The order of the levels of a one-electron model of Rb⁺

In the continuum in three dimensions, H = −½∇² + V(r) in atomic units, with V(r) = −(2 + 35/(1 + 3.2(e^(1.4r) − 1)))/r. The parameters are round model values. A level's label starts with its number of radial nodes plus ℓ + 1. In what order do the bound levels come, as 36 spin-½ particles fill them, and how short a proof does each step have?

Bounds are rounded outwards (lower ones down, upper ones up), and each staircase's heights away from the curve that it bounds, sometimes with an extra margin. Gaps between levels come from the printed numbers.

At a fixed energy ε, w = √r times the radial function obeys w″ = Qw in the variable ln r, with Q = (ℓ + ½)² + 2r²(V − ε). By Sturm's theorem its zeros count the sector's levels below ε, and raising Q can only remove zeros. So a staircase above Q can prove that one level is below ε, and a staircase below Q that the next is above. The table lists consecutive levels from a validated integration, leaving out the deepest, with the running number of states. It then gives the gap to the next level, between the middles of their intervals and relative to the lower one's binding energy, a separating ε, and the fewest steps found for the two staircases, with at most 60 each and round radii.

level | E between | states | gap | ε | steps
2s | −73.59 and −73.58 | 4 | 8.4% | – | none found
2p | −67.39 and −67.38 | 10 | 82% | −40 | 7 + 6
3s | −12.14 and −12.13 | 12 | 19% | – | none found
3p | −9.805 and −9.804 | 18 | 45% | −7 | 19 + 10
3d | −5.434 and −5.433 | 28 | 68% | −4 | 14 + 13
4s | −1.756 and −1.755 | 30 | 34% | – | none found
4p | −1.156 and −1.155 | 36 | 66% | −0.6 | 13 + 18
5s | −0.3986 and −0.3985 | 38 | 12% | – | none found
4d | −0.3516 and −0.3515 | 48 | 16% | – | none found
5p | −0.2954 and −0.2953 | 54 | – | – | –
In this model the 36 particles close the 4p shell, at least 0.756 below 5s.

Two of these pairs of staircases are written out below. On a step of height ±k², let a be k times its length in ln r. Then y = w′/w becomes k(y + k tanh a)/(k + y tanh a) for +k², and k(y − k tan a)/(k + y tan a) for −k². A finite first step starts w at y = k, and the last step adds a zero if it's entered with y < −k. A wall is an infinitely high step, which starts w at zero or ends the count. Each row gives the radius where a step ends, its height (proved in interval arithmetic), a, the new y and the zeros so far. The proof itself uses unrounded a and y.

For 3d < −4, Q = 6.25 − 4r + 8r² − 350r/(16e^(1.4r) − 11), and a staircase above Q must give at least one zero:
r | height | a | y | zeros
0.07 | 6.26 | – | 2.502 | 0
0.11 | 2.33 | 0.6899 | 1.725 | 0
0.145 | 0.89 | 0.2606 | 1.340 | 0
0.18 | −0.06 | 0.05296 | 1.029 | 0
0.215 | −0.78 | 0.1569 | 0.7508 | 0
0.255 | −1.32 | 0.1960 | 0.4626 | 0
0.3 | −1.77 | 0.2162 | 0.1583 | 0
0.48 | −2.09 | 0.6795 | −0.9275 | 0
0.57 | −1.56 | 0.2146 | −1.431 | 0
0.68 | −0.58 | 0.1344 | −2.057 | 0
0.82 | 1.08 | 0.1946 | −2.998 | 0
1.05 | 4.6 | 0.5303 | −6.089 | 0
1.8 | 21.62 | 2.506 | 5.136 | 1
∞ | wall | – | – | 1

For 4s > −4, Q = 0.25 − 4r + 8r² − 350r/(16e^(1.4r) − 11), and a staircase below Q must give at most three zeros:
r | height | a | y | zeros
0.0019 | 0.11 | – | 0.3317 | 0
0.0044 | −0.07 | 0.2222 | 0.2119 | 0
0.0075 | −0.29 | 0.2872 | 0.04733 | 0
0.0125 | −0.63 | 0.4055 | −0.2860 | 0
0.0195 | −1.08 | 0.4621 | −0.9314 | 0
0.03 | −1.71 | 0.5633 | −3.194 | 0
0.084 | −4.24 | 2.120 | 0.04796 | 1
0.125 | −5.56 | 0.9373 | −3.077 | 1
0.77 | −8.31 | 5.241 | 0.6574 | 3
0.99 | −5.57 | 0.5931 | −0.7860 | 3
1.3 | −2.41 | 0.4229 | −1.923 | 3
2 | 3.38 | 0.7920 | −2.290 | 3
∞ | 21.47 | – | k ≈ 4.634 | 3

For 4p < −0.6, Q = 2.25 − 4r + 1.2r² − 350r/(16e^(1.4r) − 11), and a staircase above Q must give at least three zeros:
r | height | a | y | zeros
0.03 | 2.26 | – | 1.503 | 0
0.051 | 0.29 | 0.2858 | 0.9305 | 0
0.071 | −0.83 | 0.3014 | 0.4912 | 0
0.094 | −1.75 | 0.3712 | −0.02071 | 0
0.125 | −2.65 | 0.4640 | −0.8407 | 0
0.3 | −3.65 | 1.673 | 3.365 | 1
1.1 | −6.7 | 3.363 | 2.152 | 2
1.5 | −5.43 | 0.7227 | 0.05357 | 2
1.9 | −4.07 | 0.4769 | −0.9754 | 2
2.45 | −2.12 | 0.3702 | −2.082 | 2
3.2 | 0.94 | 0.2589 | −4.025 | 2
5 | 12.16 | 1.556 | 14.96 | 3
∞ | wall | – | – | 3

For 5s > −0.6, Q = 0.25 − 4r + 1.2r² − 350r/(16e^(1.4r) − 11), and a staircase below Q must give at most four zeros:
r | height | a | y | zeros
0.0019 | 0.11 | – | 0.3317 | 0
0.0042 | −0.06 | 0.1943 | 0.2238 | 0
0.0069 | −0.25 | 0.2482 | 0.08721 | 0
0.011 | −0.53 | 0.3395 | −0.1630 | 0
0.016 | −0.86 | 0.3475 | −0.5328 | 0
0.0225 | −1.27 | 0.3842 | −1.222 | 0
0.033 | −1.89 | 0.5265 | −4.182 | 0
0.08 | −4.13 | 1.800 | 0.4621 | 1
0.105 | −5.04 | 0.6105 | −0.9691 | 1
0.14 | −6.08 | 0.7094 | −4.657 | 1
0.31 | −8.8 | 2.358 | −0.6638 | 2
1.6 | −9.78 | 5.132 | 4.296 | 4
2.05 | −7.1 | 0.6604 | 0.9885 | 4
2.55 | −5.56 | 0.5146 | −0.2788 | 4
3.1 | −3.75 | 0.3782 | −1.112 | 4
3.8 | −1.52 | 0.2510 | −1.857 | 4
5 | 1.96 | 0.3842 | −2.616 | 4
∞ | 10.15 | – | k ≈ 3.186 | 4